An angle-dependent inverse-square term in three dimensions

(a) In polar coordinates in three dimensions, let K = −∇² − 2/r + V(θ)/r² with V = 4 cos²θ + cos³θ (ħ²/2m = 1). Decide whether K is bounded below on states with L_z = 1, and if so enclose its lowest energy E₀ there.
(b) As in (a), with V = 4 cos²θ + 4 cos³θ.
(c) As in (a), with V = 4 cos²θ + 9 cos³θ.

Bounds are rounded outwards (lower ones down, upper ones up). Gaps and percentages come from the rounded numbers as printed.

(a) Let Λ be the lowest level with L_z = 1 of the angular operator H = L² + V. The radial problem has Λ/r², so by Hardy's inequality K is bounded below in this sector if Λ > −1/4, and not if Λ < −1/4. Writing ψ = f(θ) sin θ e^(iϕ) turns H into −Δ + V on f, where Δf = f″ + 3f′ cot θ, with weight sin³θ, and V gains the constant 2. With c = cos θ ∈ [−1, 1] and the constant 2 included, V = c³ + 4c² + 2.

For real W(θ), integrating ‖f′ + Wf‖² by parts gives H = A†A + U, with A = d/dθ + W and U = V + div W − W², where div W = W′ + 3W cot θ. As A†A ≥ 0, Λ ≥ inf U, and a number lies under U if the difference can be written with no negative term. With W = ac sin θ, U = a²c⁴ + c³ + (−a² + 5a + 4)c² + 2 − a, and inf U is largest near a = −0.600. For W = −(3c/5) sin θ,
  div W = 3/5 − 3c² and W² = 9c²/25 − 9c⁴/25
  U = 9c⁴/25 + c³ + 16c²/25 + 13/5
  U − 13/5 = 9c⁴/25 + c³ + 16c²/25 = c²(c + 1)(9c/25 + 16/25) ≥ 0
so Λ ≥ 13/5 = 2.6.

Take f = 1 − c/15 − c²/3, so that f′ = (2c/3 + 1/15) sin θ. Averaging over the normalized measure, ⟨cⁿ⁺²⟩/⟨cⁿ⟩ = (n + 1)/(n + 5) and odd moments vanish, so ⟨c²⟩ = 1/5, ⟨c⁴⟩ = 3/35 and ⟨c⁶⟩ = 1/21. Then
  norm = ⟨c⁴/9 + 2c³/45 − 149c²/225 − 2c/15 + 1⟩ = 1/105 − 149/1125 + 1 = 6907/7875
  kinetic = ⟨−4c⁴/9 − 4c³/45 + 11c²/25 + 4c/45 + 1/225⟩ = −4/105 + 11/125 + 1/225 = 428/7875
  potential = ⟨c⁷/9 + 22c⁶/45 − 109c⁵/225 − 64c⁴/25 + 5c³/9 + 602c²/225 − 4c/15 + 2⟩ = 22/945 − 192/875 + 602/1125 + 2 = 7894/3375
and Λ ≤ (428/7875 + 7894/3375)/(6907/7875) = 56542/20721 < 2.72873.

So K is bounded below in this sector. Its Friedrichs extension has E₀ = −4/(1 + 2√(Λ + 1/4))², which increases with Λ: E₀ ≥ −4/(1 + 2√(57/20))² = −4/(1 + √285/5)² > −0.20885 and E₀ ≤ −4/(1 + 2√(246889/82884))² < −0.20183.

So −0.20885 ≤ E₀ ≤ −0.20183, a gap of 3.5% of the binding energy. Numerically (uncertified) E₀ ≈ −0.201849. On the same scale the lower bound misses it by 3.5%, and the upper by 0.0094%.

(b) With c = cos θ ∈ [−1, 1] and the constant 2 included, V = 4c³ + 4c² + 2.

With W = (bc² + ac) sin θ, U = b²c⁶ + 2abc⁵ + (a² − b²)c⁴ + (−2ab + 6b + 4)c³ + (−a² + 5a + 4)c² − 2bc + 2 − a, and inf U is largest near a = −0.393 and b = −0.458. For W = (−3c²/5 − 2c/5) sin θ,
  div W = −18c³/5 − 2c² + 6c/5 + 2/5 and W² = −9c⁶/25 − 12c⁵/25 + c⁴/5 + 12c³/25 + 4c²/25
  U = 9c⁶/25 + 12c⁵/25 − c⁴/5 − 2c³/25 + 46c²/25 + 6c/5 + 12/5
  U − 11/5 = (9/25)c⁴(c + 2/3)² + (c + 1/3)²[(c + 1)(13/25 − 9c/25) + 94/75] + 2/675 ≥ 0
so Λ ≥ 11/5 = 2.2.

Take f = 1 − c/2, so that f′ = (1/2) sin θ. Averaging over the normalized measure, ⟨cⁿ⁺²⟩/⟨cⁿ⟩ = (n + 1)/(n + 5) and odd moments vanish, so ⟨c²⟩ = 1/5 and ⟨c⁴⟩ = 3/35. Then
  norm = ⟨c²/4 − c + 1⟩ = 1/20 + 1 = 21/20
  kinetic = ⟨−c²/4 + 1/4⟩ = −1/20 + 1/4 = 1/5
  potential = ⟨c⁵ − 3c⁴ + 9c²/2 − 2c + 2⟩ = −9/35 + 9/10 + 2 = 37/14
and Λ ≤ (1/5 + 37/14)/(21/20) = 398/147 < 2.7075.

So K is bounded below in this sector. Its Friedrichs extension has E₀ = −4/(1 + 2√(Λ + 1/4))², which increases with Λ: E₀ ≥ −4/(1 + 2√(49/20))² = −4/(1 + 7√5/5)² > −0.2345 and E₀ ≤ −4/(1 + 2√(1739/588))² < −0.2029.

So −0.2345 ≤ E₀ ≤ −0.2029, a gap of 15% of the binding energy. Numerically (uncertified) E₀ ≈ −0.20656. On the same scale the lower bound misses it by 14%, and the upper by 1.8%.

(c) With c = cos θ ∈ [−1, 1] and the constant 2 included, V = 9c³ + 4c² + 2.

With W = (bc² + a) sin θ, U = b²c⁶ + (2ab − b²)c⁴ + (6b + 9)c³ + (a² − 2ab + 4)c² + (4a − 2b)c + 2 − a², and inf U is largest near a = −0.303 and b = −0.916. For W = (−7c²/8 − 3/8) sin θ,
  div W = c/4 − 21c³/4 and W² = −49c⁶/64 + 7c⁴/64 + 33c²/64 + 9/64
  U = 49c⁶/64 − 7c⁴/64 + 15c³/4 + 223c²/64 + c/4 + 119/64
  U − 29/16 = (1/3)(c + 3/8)² + c²(c + 1)[(c + 1)[(49/64)(c − 1)² + 91/64] + 29/32] + 11c²/192 ≥ 0
so Λ ≥ 29/16 = 1.8125.

Take f = 1 − 2c/3, so that f′ = (2/3) sin θ. Averaging over the normalized measure, ⟨cⁿ⁺²⟩/⟨cⁿ⟩ = (n + 1)/(n + 5) and odd moments vanish, so ⟨c²⟩ = 1/5 and ⟨c⁴⟩ = 3/35. Then
  norm = ⟨4c²/9 − 4c/3 + 1⟩ = 4/45 + 1 = 49/45
  kinetic = ⟨−4c²/9 + 4/9⟩ = −4/45 + 4/9 = 16/45
  potential = ⟨4c⁵ − 92c⁴/9 + 11c³/3 + 44c²/9 − 8c/3 + 2⟩ = −92/105 + 44/45 + 2 = 662/315
and Λ ≤ (16/45 + 662/315)/(49/45) = 774/343 < 2.2566.

So K is bounded below in this sector. Its Friedrichs extension has E₀ = −4/(1 + 2√(Λ + 1/4))², which increases with Λ: E₀ ≥ −4/(1 + 2√(33/16))² = −4/(1 + √33/2)² > −0.2668 and E₀ ≤ −4/(1 + 2√(3439/1372))² < −0.2304.

So −0.2668 ≤ E₀ ≤ −0.2304, a gap of 16% of the binding energy. Numerically (uncertified) E₀ ≈ −0.23243. On the same scale the lower bound misses it by 15%, and the upper by 0.87%.